Temple and Lehmann bounds for a linear potential with a Yukawa centre in two dimensions, |m| = 1

In the continuum in two dimensions, H = −∇² + V(r) (ħ = 1, mass ½), with V(r) = r − e^(−2r)/r. Bound the lowest level E with |m| = 1, using N-term polynomials in r times r^(3/2) e^(−r) or in r² times r^(3/2) e^(−0.25r²) as reduced radial functions. Errors are relative to the kinetic energy.

Bounds are rounded outwards (lower ones down, upper ones up), and Temple's parameter ρ is rounded down. Errors and the gap come from the printed numbers.

Temple's bound, E ≥ ⟨H⟩ − σ²/(ρ − ⟨H⟩) with σ² = ⟨H²⟩ − ⟨H⟩², follows from (H − E)(H − ρ) ≥ 0. It needs a ρ above ⟨H⟩ and no higher than the rest of this sector's spectrum. Interval arithmetic shows V + 0.75/r² ≥ 7.1161 + 0.01810644/sinh²(0.22r) − 6.168096 sech²(0.22r). That Pöschl–Teller potential, a constant plus α²s(s − 1)/sinh²(αr) − α²b(b + 1) sech²(αr) with α = 0.22, s = 1.29 and b = 10.8, adds −α²(b − s − 2n)² to that constant for n nodes. It therefore has its second level at 7.1161 − (0.22·7.51)² ≈ 4.386, so take ρ = 4.38. For reference, node counting gives 2.8122658 < E < 2.8122659, with a kinetic energy near 1.02. The tables give the N-term Ritz upper bound, that state's variance and Temple bound, and Lehmann's lower bound. Brackets give errors from the middle of the node count's interval.

For u = r^(3/2) e^(−r), Hu/u = 3/r − 1 + r − e^(−2r)/r. ⟨1/r⟩ = 2/3 ≈ 0.66666667, ⟨r⟩ = 2 and ⟨e^(−2r)/r⟩ = 1/12 ≈ 0.083333333, so ⟨H⟩ ≈ 2.9166667. The square is 9/r² − 6/r + 7 − 2r + r² − 6e^(−2r)/r² + 2e^(−2r)/r − 2e^(−2r) + e^(−4r)/r², so ⟨H²⟩ ≈ 6.00000 − 4.00000 + 7.00000 − 4.00000 + 5.00000 − 1.00000 + 0.16667 − 0.12500 + 0.07407 ≈ 9.11574 and σ² ≈ 0.60880. Temple subtracts 0.60880/1.4633 ≈ 0.4160.
With u normalized and ru added, the matrices of 1, H and H² are S ≈ [[1, 2], [2, 5]], H ≈ [[2.91667, 5.9375], [5.9375, 16.9375]] and G ≈ [[9.11574, 17.858], [17.858, 62.3561]]. From the unrounded entries, Ritz's equation is λ² − 7.77083λ + 14.1471 ≈ 0. Lehmann's bound, the best Temple bound in the span, is the root below ρ of det(G − ρH − λ(H − ρS)), here λ² − 14.9368λ + 32.7849 ≈ 0.
N | Ritz | its σ² | its Temple bound | Lehmann
1 | 2.92 (11%) | 0.609 | 2.50 (31%) | 2.50 (31%)
2 | 2.912 (9.8%) | 0.734 | 2.41 (39%) | 2.67 (14%)
3 | 2.839 (2.6%) | 0.128 | 2.755 (5.6%) | 2.796 (1.6%)
4 | 2.8155 (0.32%) | 0.0549 | 2.780 (3.2%) | 2.800 (1.2%)
6 | 2.8136 (0.13%) | 0.0196 | 2.801 (1.1%) | 2.8104 (0.18%)
8 | 2.812313 (0.0046%) | 0.00215 | 2.8109 (0.13%) | 2.81187 (0.039%)
At N = 8 (60 ms), the Ritz state's innermost 1% of probability carries 80% of σ², and its outermost 1% carries 4%. The node count's ρ = 4.44 would take Lehmann's bound to 2.81207 (0.019%).

For u = r^(3/2) e^(−0.25r²), Hu/u = 2 + r − 0.25r² − e^(−2r)/r. ⟨r⟩ = 3√2 √π/4 ≈ 1.879971, ⟨r²⟩ = 4 and ⟨e^(−2r)/r⟩ ≈ 0.05342307, so ⟨H⟩ ≈ 2.826548. The square is 4 + 4r − 0.5r³ + 0.0625r⁴ − 4e^(−2r)/r − 2e^(−2r) + 0.5r e^(−2r) + e^(−4r)/r², so ⟨H²⟩ ≈ 4.000000 + 7.519885 − 4.699928 + 1.500000 − 0.213692 − 0.100831 + 0.029719 + 0.026695 ≈ 8.061848 and σ² ≈ 0.072474. Temple subtracts 0.072474/1.5535 ≈ 0.04665.
Adding r²u gives S ≈ [[1, 4], [4, 24]], H ≈ [[2.82655, 11.3404], [11.3404, 81.6674]] and G ≈ [[8.06185, 32.4381], [32.4381, 295.563]]. From the unrounded entries, Ritz's equation is λ² − 7.34765λ + 12.7790 ≈ 0. Lehmann's is λ² − 8.64777λ + 16.3138 ≈ 0.
N | Ritz | its σ² | its Temple bound | Lehmann
1 | 2.8266 (1.4%) | 0.0725 | 2.779 (3.3%) | 2.779 (3.3%)
2 | 2.8265 (1.4%) | 0.0726 | 2.779 (3.3%) | 2.780 (3.2%)
3 | 2.8160 (0.37%) | 0.0396 | 2.790 (2.2%) | 2.798 (1.4%)
4 | 2.8148 (0.25%) | 0.0342 | 2.792 (2.0%) | 2.798 (1.4%)
6 | 2.8134 (0.11%) | 0.0244 | 2.797 (1.5%) | 2.801 (1.1%)
8 | 2.81292 (0.064%) | 0.0195 | 2.800 (1.2%) | 2.8031 (0.90%)
At N = 8 (2.0 s), the Ritz state's innermost 1% of probability carries 79% of σ², and its outermost 1% carries 3%.

With ρ = 4.38, the tables give at best 2.81187 ≤ E ≤ 2.812313, a gap of 0.043%.